A two-dimensional donor in a disc with a magnetic field and a flux line: local-energy bounds

In effective atomic units, H = ½(−i∇ + A)² − 2/r acts in the 2D continuum region r < 1.5, with ψ = 0 at r = 1.5. The vector potential A_φ = ½r + 0.25/r describes a uniform field B = 1 and a line of 0.25 flux quanta at the centre. States go as e^(imφ). The wave function is regular at r = 0. Bound E, the lowest level with m = −2, from both sides. Levels are counted within that sector.

Bounds, including intermediate ones, are rounded outwards (lower ones down, upper ones up). Gaps and shortfalls come from the printed numbers.

Here ½(m/r + A_φ)² = (49/32)/r² − 0.875 + 0.125r², so the kinetic energy has angular momentum 7/4. The terms −0.875 + 0.125r² are at least −0.875. Removing the wall at r = 1.5 lowers every level, to the Coulomb level n = 7/4 + 1/2 = 9/4, so E ≥ −2²/(2·2.25²) − 0.875 ≥ −1.271. A share 0.28 of the kinetic energy holds −2/r above its level n = 9/4, −(32/81)/0.28. The other 0.72 sees the empty cavity, whose lowest level exceeds 5.155, so E ≥ 0.72·5.155 − (32/81)/0.28 − 0.875 ≥ 1.425. The tangent 2/r ≤ (3/4)/r² + 4/3 turns the empty cavity's Bessel order 7/4 into 5/4. That function's first positive zero exceeds 4.165, so E ≥ 4.165²/4.5 − 4/3 − 0.875 ≥ 1.646.

Put r = 1.5x and write the radial function as r^(7/4) f(x). On 0 < x < 1,
  Hf = [−64x f″ − 288f′ − (384 + 252x − 81x³)f]/(288x).
The boundary condition is f(1) = 0. If f > 0 inside, E lies between the extremes of the local energy e = Hf/f (Barta). For e to stay finite, f needs f′(0) = −(4/3)f(0) (the cusp) and f″(1) = −(9/2)f′(1).

For f = a₀ + a₁x + a₂x² + a₃x³ that means 4a₀ + 3a₁ = 0, a₀ + a₁ + a₂ + a₃ = 0 and 9a₁ + 22a₂ + 39a₃ = 0, so f = 51 − 68x + 3x² + 14x³ = (1 − x)(51 − 17x − 14x²). Then e = (3716 + 3220x + 2553x² − 459x³ − 378x⁴)/(4896 − 1632x − 1344x²), which is least at x = 0 and greatest at x = 1, so 929/1224 ≤ E ≤ 4.50625.

Degree 4 allows:
  f = (1 − x)(27 − 9x − 21x² + 11x³) = 27 − 36x − 12x² + 32x³ − 11x⁴,
  f′ = −36 − 24x + 96x² − 44x³,
  f″ = −24 + 192x − 132x²,
  288x·Hf = 15468x − 26256x² + 14043x³ − 6756x⁴ + 1800x⁵ + 2592x⁶ − 891x⁷,
  e = (5156 − 3596x + 1085x² − 1167x³ − 567x⁴ + 297x⁵)/(2592 − 864x − 2016x² + 1056x³).
Expand both polynomials in x^j(1 − x)^(5 − j):
j | numerator | denominator | ratio
0 | 5156 | 2592 | 1.989
1 | 22184 | 12096 | 1.834
2 | 38261 | 20448 | 1.871
3 | 32072 | 15744 | 2.037
4 | 11750 | 5568 | 2.110
5 | 1208 | 768 | 1.573
The denominators are positive, so f has no other zero and e is a weighted mean of the ratios. Rows 5 and 4, rounded outwards, prove 1.572 ≤ E ≤ 2.111. Subdivision sharpens that to 1.572 ≤ E ≤ 1.990, with e least at x = 1.

Degree 6 does better:
  f = (1 − x)(27 − 9x − 21x² + 9x³ + 4x⁴ − 2x⁵) = 27 − 36x − 12x² + 30x³ − 5x⁴ − 6x⁵ + 2x⁶,
  f′ = −36 − 24x + 90x² − 20x³ − 30x⁴ + 12x⁵,
  f″ = −24 + 180x − 60x² − 120x³ + 60x⁴,
  288x·Hf = 15468x − 23760x² + 3291x³ + 7764x⁴ − 4704x⁵ + 3174x⁶ − 909x⁷ − 486x⁸ + 162x⁹,
  e = (5156 − 2764x − 1667x² + 921x³ − 647x⁴ + 411x⁵ + 108x⁶ − 54x⁷)/(2592 − 864x − 2016x² + 864x³ + 384x⁴ − 192x⁵).
Expand both polynomials in x^j(1 − x)^(7 − j):
j | numerator | denominator | ratio
0 | 5156 | 2592 | 1.9892
1 | 33328 | 17280 | 1.9287
2 | 90025 | 47232 | 1.9060
3 | 131586 | 68544 | 1.9197
4 | 111547 | 57120 | 1.9529
5 | 54142 | 27456 | 1.9720
6 | 13846 | 7104 | 1.9490
7 | 1464 | 768 | 1.9063
Rows 2 and 0 prove 1.9060 ≤ E ≤ 1.9892.

The next level in the sector is Δ ≈ 8.72 higher. Polynomials fitted to flatten e about a numerical solution's energy, checked exactly, give:
degree | lower | upper | gap/Δ | seconds
5 | 1.87 | 2.01 | 0.016 | 0.009
7 | 1.9382 | 1.9408 | 3.0e-4 | 0.01
9 | 1.939480 | 1.939510 | 3.4e-6 | 0.02
11 | 1.93949473 | 1.93949498 | 2.9e-8 | 0.02

At E ≈ 1.939 the eigenfunction's series begins 1 − 1.33x − 0.424x² + 0.996x³ + 0.0219x⁴ − 0.340x⁵, and f/27 begins 1 − 1.33x − 0.444x² + 1.11x³ − 0.185x⁴ − 0.222x⁵. The printed f of degree 6 has ⟨r⟩ ≈ 0.8696, against 0.8692 for the eigenfunction (both uncertified). Its bounds are 0.0095 Δ apart, while its mean energy is only 6.7e-7 Δ above E (from unrounded values). The comparison bounds fall short of the best upper bound by 0.37 Δ (free atom), 0.059 Δ (shared kinetic energy) and 0.034 Δ (inverse-square tangent).

Local-energy bounds on the same level with ∂ψ/∂r = −σψ at r = 1.5:
σ | lower | upper
0 | −0.8000 | −0.7999
0.7 | −0.2280 | −0.2279
7 | 1.3001 | 1.3002
∞ (ψ = 0) | 1.9394 | 1.9395
The level crosses zero between σ = 0.7 and 7.